Forces and potentials from energy bounds for ¹A₁, ³B₂ and ¹B₂ in Be₂Li⁹⁺ (isosceles triangle with apex angle 120°, R = 0.5 bohr)

Two electrons move in the continuum around fixed nuclei: Be(1) and Be(2) are each a distance R from Li, at an angle of 120°, where R = 0.5. In atomic units Ĥ = h₁ + h₂ + 1/r₁₂, with h = −∇²/2 − 4/r_Be(1) − 3/r_Li − 4/r_Be(2). Energies omit the nuclear repulsion, 2·12/0.5 + 16/0.866 ≈ 66.48. The point group is C2v, with Be(1) at (0, 0.43, −0.07), Li at (0, 0, 0.18) and Be(2) at (0, −0.43, −0.07). In each of the sectors ¹A₁ (totally symmetric), ³B₂ (transforming like y) and ¹B₂, the levels are E₀ ≤ E₁ ≤ …, with each multiplet counted once. What does an enclosure of E₀ prove about the exact state?

Bounds are rounded outwards (lower ones and ρ down, upper ones up), and the factor 2λ + 2c − s is rounded up. Relative widths come from the printed numbers.

Certified lower bounds on the levels of h include −21.391 (1a₁), −16.783 (1b₂), −11.908 (2a₁) and −6.959 (2b₂). Their sums bound the levels of Ĥ, as the repulsion is positive. Bazley's projection, 1/r₁₂ ≥ (Q r₁₂ Q)⁻¹ with Q spanned by the pairs of 24 orbitals, restores part of it:

sector | some low configurations without repulsion | Bazley's E₀ ≥ | Bazley's E₁ ≥
¹A₁ | (1a₁)² −42.782, (1b₂)² −33.566, 1a₁ 2a₁ −33.299 | −40.667 | −31.898
³B₂ | 1a₁ 1b₂ −38.174, 1b₂ 2a₁ −28.691, 1a₁ 2b₂ −28.350 | −36.798 | −27.389
¹B₂ | 1a₁ 1b₂ −38.174, 1b₂ 2a₁ −28.691, 1a₁ 2b₂ −28.350 | −35.842 | −27.392

A normalized ψ of K correlated Gaussians has λ = ⟨Ĥ⟩ and r = (Ĥ − λ)ψ. Even with half its kinetic energy, h is certified to stay above −29. So with T the electrons' kinetic energy and any s > 0, Ĥ + c ≥ (T + s)/2 for c = 58 + s/2. Given ρ ≤ E₁ and μ ≥ ⟨r|(Ĥ + c)⁻¹|r⟩, the weighted Temple inequality bounds λ − E₀ by ε = μ(ρ + c)/(ρ − λ). Where Bazley's bound on E₀ is closer, ε is the distance to that. The part χ of ψ orthogonal to the exact state lies above ρ and has ⟨χ|Ĥ − E₀|χ⟩ ≤ ε, so ‖χ‖² ≤ b = ε/(ρ − λ) and ⟨χ|T|χ⟩ ≤ τ = 2ε + (2λ + 2c − s)b. By hydrogen's inequality ⟨χ|1/r|χ⟩ ≤ ‖χ‖‖∇χ‖, its 1/r₁₂ is at most √(bτ), and its Σ1/r over both electrons twice that. For an operator A ≥ 0, √⟨A⟩ obeys the triangle inequality, so the exact mean lies between the two values (√⟨ψ|A|ψ⟩ ± √⟨χ|A|χ⟩)², once the larger is divided by 1 − b. Each step is rounded outwards, with μ covering the rounding of λ, and each ± has one more unit in its last digit for the rounding of the root before it.

¹A₁ has ρ = −31.9, s = 10 and c = 63. Some smaller bases give:

K | λ | μ | ε | b | τ | √(T in ψ) ± √τ | exact T
32 | −40.5415 | 0.00585 | 0.0211 | 0.00245 | 0.128 | 3.995 ± 0.359 | [13.2, 19.1]
64 | −40.54353 | 0.000671 | 0.00242 | 0.000280 | 0.0147 | 3.996 ± 0.123 | [15.0, 17.0]
128 | −40.543758 | 6.21×10⁻⁵ | 0.000224 | 2.60×10⁻⁵ | 0.00136 | 3.9958 ± 0.0370 | [15.67, 16.27]

At K = 256 (77 s), λ = −40.5437779 and μ = 9.10×10⁻⁶. Rounding up, ε = 0.0000328, b = 0.0000328/8.6437779 = 3.80×10⁻⁶, τ = 2·0.0000328 + 34.92·3.80×10⁻⁶ = 0.000199 and √(bτ) = 2.75×10⁻⁵.

A | mean in ψ | its root ± √(bound in χ) | exact mean | relative width
T | 15.96645 | 3.9958 ± 0.0143 | [15.85, 16.09] | 1.5%
1/r₁₂ | 2.128481 | 1.45893 ± 0.00526 | [2.113, 2.144] | 1.5%
Σ1/r_Be(1) | 5.018304 | 2.24016 ± 0.00743 | [4.985, 5.052] | 1.3%
Σ1/r_Li | 6.164092 | 2.48276 ± 0.00743 | [6.127, 6.202] | 1.2%

³B₂ has ρ = −27.389, s = 10 and c = 63. Some smaller bases give:

K | λ | μ | ε | b | τ | √(T in ψ) ± √τ | exact T
32 | −36.7713 | 0.00416 | 0.0158 | 0.00169 | 0.104 | 4.526 ± 0.324 | [17.6, 23.6]
64 | −36.77280 | 0.000420 | 0.00160 | 0.000171 | 0.0105 | 4.526 ± 0.104 | [19.5, 21.5]
128 | −36.772945 | 4.37×10⁻⁵ | 0.000166 | 1.77×10⁻⁵ | 0.00109 | 4.5260 ± 0.0332 | [20.18, 20.79]

At K = 256 (76 s), λ = −36.7729589 and μ = 7.45×10⁻⁶. Rounding up, ε = 0.0000283, b = 0.0000283/9.3839589 = 3.02×10⁻⁶, τ = 2·0.0000283 + 42.46·3.02×10⁻⁶ = 0.000185 and √(bτ) = 2.37×10⁻⁵.

A | mean in ψ | its root ± √(bound in χ) | exact mean | relative width
T | 20.48505 | 4.5260 ± 0.0138 | [20.35, 20.61] | 1.3%
1/r₁₂ | 1.373827 | 1.17210 ± 0.00488 | [1.362, 1.386] | 1.7%
Σ1/r_Be(1) | 5.445194 | 2.33349 ± 0.00690 | [5.413, 5.478] | 1.2%
Σ1/r_Li | 5.023427 | 2.24130 ± 0.00690 | [4.992, 5.055] | 1.3%

¹B₂ has ρ = −27.392, s = 10 and c = 63. Some smaller bases give:

K | λ | μ | ε | b | τ | √(T in ψ) ± √τ | exact T
32 | −35.6484 | 0.00608 | 0.0263 | 0.00319 | 0.196 | 4.419 ± 0.444 | [15.8, 23.8]
64 | −35.65057 | 0.000748 | 0.00323 | 0.000392 | 0.0240 | 4.419 ± 0.156 | [18.1, 21.0]
128 | −35.650838 | 6.78×10⁻⁵ | 0.000293 | 3.55×10⁻⁵ | 0.00218 | 4.4189 ± 0.0468 | [19.11, 19.95]

At K = 256 (74 s), λ = −35.6508595 and μ = 1.02×10⁻⁵. Rounding up, ε = 0.0000440, b = 0.0000440/8.2588595 = 5.33×10⁻⁶, τ = 2·0.0000440 + 44.70·5.33×10⁻⁶ = 0.000327 and √(bτ) = 4.18×10⁻⁵.

A | mean in ψ | its root ± √(bound in χ) | exact mean | relative width
T | 19.52673 | 4.4189 ± 0.0182 | [19.36, 19.69] | 1.7%
1/r₁₂ | 2.402588 | 1.55003 ± 0.00648 | [2.382, 2.423] | 1.7%
Σ1/r_Be(1) | 5.258073 | 2.29305 ± 0.00916 | [5.216, 5.301] | 1.6%
Σ1/r_Li | 5.171867 | 2.27417 ± 0.00916 | [5.130, 5.214] | 1.6%

The total energy E is E₀ ∈ [λ − ε, λ] plus the centres' own [66.4752, 66.4753]. The virial theorem gives the force on a uniform stretch, −R dE/dR = E + ⟨T⟩:

state | E | E + ⟨T⟩ | dE/dR | the frame tends to
¹A₁ | [25.9313, 25.9316] | [41.7813, 42.0216] | [−84.05, −83.56] | expand
³B₂ | [29.7022, 29.7024] | [50.0522, 50.3124] | [−100.63, −100.10] | expand
¹B₂ | [30.8242, 30.8245] | [50.1842, 50.5145] | [−101.03, −100.36] | expand

The exact means are ordered as follows.
T: ¹A₁ < ¹B₂ < ³B₂
1/r₁₂: ³B₂ < ¹A₁ < ¹B₂
Σ1/r_Be(1): ¹A₁ < ¹B₂ < ³B₂
Σ1/r_Li: ³B₂ < ¹B₂ < ¹A₁